Casimir bounds for a Heisenberg magnet on a graph of six sites and eight bonds

Site i has spin sᵢ and spin vector Sᵢ (ħ = 1). Enclose the lowest eigenvalue E₀ of
  (a) H = S₁·S₂ + 2S₁·S₃ + S₂·S₄ + 2S₂·S₅ + S₃·S₅ + S₃·S₆ + 2S₄·S₆ + S₅·S₆, with all spins 1
  (b) H = S₁·S₂ + S₁·S₃ + S₂·S₄ + S₂·S₅ + S₃·S₅ + S₃·S₆ + S₄·S₆ + S₅·S₆, with all spins 1

Bounds are rounded outwards (lower ones down, upper ones up). Percentages come from the rounded numbers as printed.

(a) Giving each term its own lowest eigenvalue, E₀ ≥ −22. Larger blocks can do better, and the addition of angular momenta solves some of them.

If the spins of two groups of sites add up to p ≥ q, the scalar product of their spin vectors is at least −q(p + 1). Allowing stars (a site with some of its neighbours), write H as the sum of the left sides in
  (3/2)S₁·S₃ ≥ −(3/2)·1·2 = −3
  (1/2)S₂·S₅ ≥ −(1/2)·1·2 = −1
  (3/2)S₄·S₆ ≥ −3
  S₂·(S₁ + S₄ + S₅) ≥ −1·4 = −4
  (1/2)S₃·(S₁ + S₅ + S₆) ≥ −(1/2)·1·4 = −2
  (1/2)S₅·(S₂ + S₃ + S₆) ≥ −2
  (1/2)S₆·(S₃ + S₄ + S₅) ≥ −2
The shared terms add up: 3/2 + 1/2 = 2 for S₁·S₃, S₄·S₆; 1/2 + 1 + 1/2 = 2 for S₂·S₅; 1/2 + 1/2 = 1 for S₃·S₅, S₃·S₆, S₅·S₆. So E₀ ≥ −17. Allowing fully connected groups gains nothing. Allowing bipartite blocks (two groups with every bond between them) gains nothing.

For an upper bound, take the state with
  S₂ + S₆ (spin 2) and S₄ + S₅ (spin 2) coupled to spin 0, with scalar product −6
  the singlet S₁·S₃ = −2
In a group of sites at its largest spin p, Sᵢ acts as sᵢ/p times the group's spin, and an inner bond gives sᵢsⱼ. A bond between separate factors of the state gives ⟨Sᵢᶻ⟩⟨Sⱼᶻ⟩. This gives ⟨H⟩ = 2·(−2) − 3/2 + 2·(−3/2) + 2·(−3/2) − 3/2 = −13.

Hence −17 ≤ E₀ ≤ −13, a gap of 31% of the trial energy's depth below the spectrum's mean (at 0). Numerically (uncertified) E₀ ≈ −14.0812, so the lower bound has 73% of the slack.

(b) Term by term, E₀ ≥ −16.

Allowing stars, write H as the sum of the left sides in
  S₂·(S₁ + S₄ + S₅) ≥ −4
  S₃·(S₁ + S₅ + S₆) ≥ −4
  S₆·(S₄ + S₅) ≥ −1·3 = −3
So E₀ ≥ −11. Allowing fully connected groups gains nothing. Allowing bipartite blocks gains nothing.

For an upper bound, take the state with
  S₁ + S₄ + S₅ (spin 3) and S₂ + S₃ + S₆ (spin 3) coupled to spin 0, with scalar product −12
This gives ⟨H⟩ = −4/3 − 4/3 − 4/3 − 4/3 − 4/3 + 1 − 4/3 − 4/3 = −25/3 ≤ −8.3333.

Hence −11 ≤ E₀ ≤ −8.3333, a gap of 32% of the trial energy's depth below the spectrum's mean (at 0). Numerically E₀ ≈ −9.0008, so the lower bound has 75% of the slack.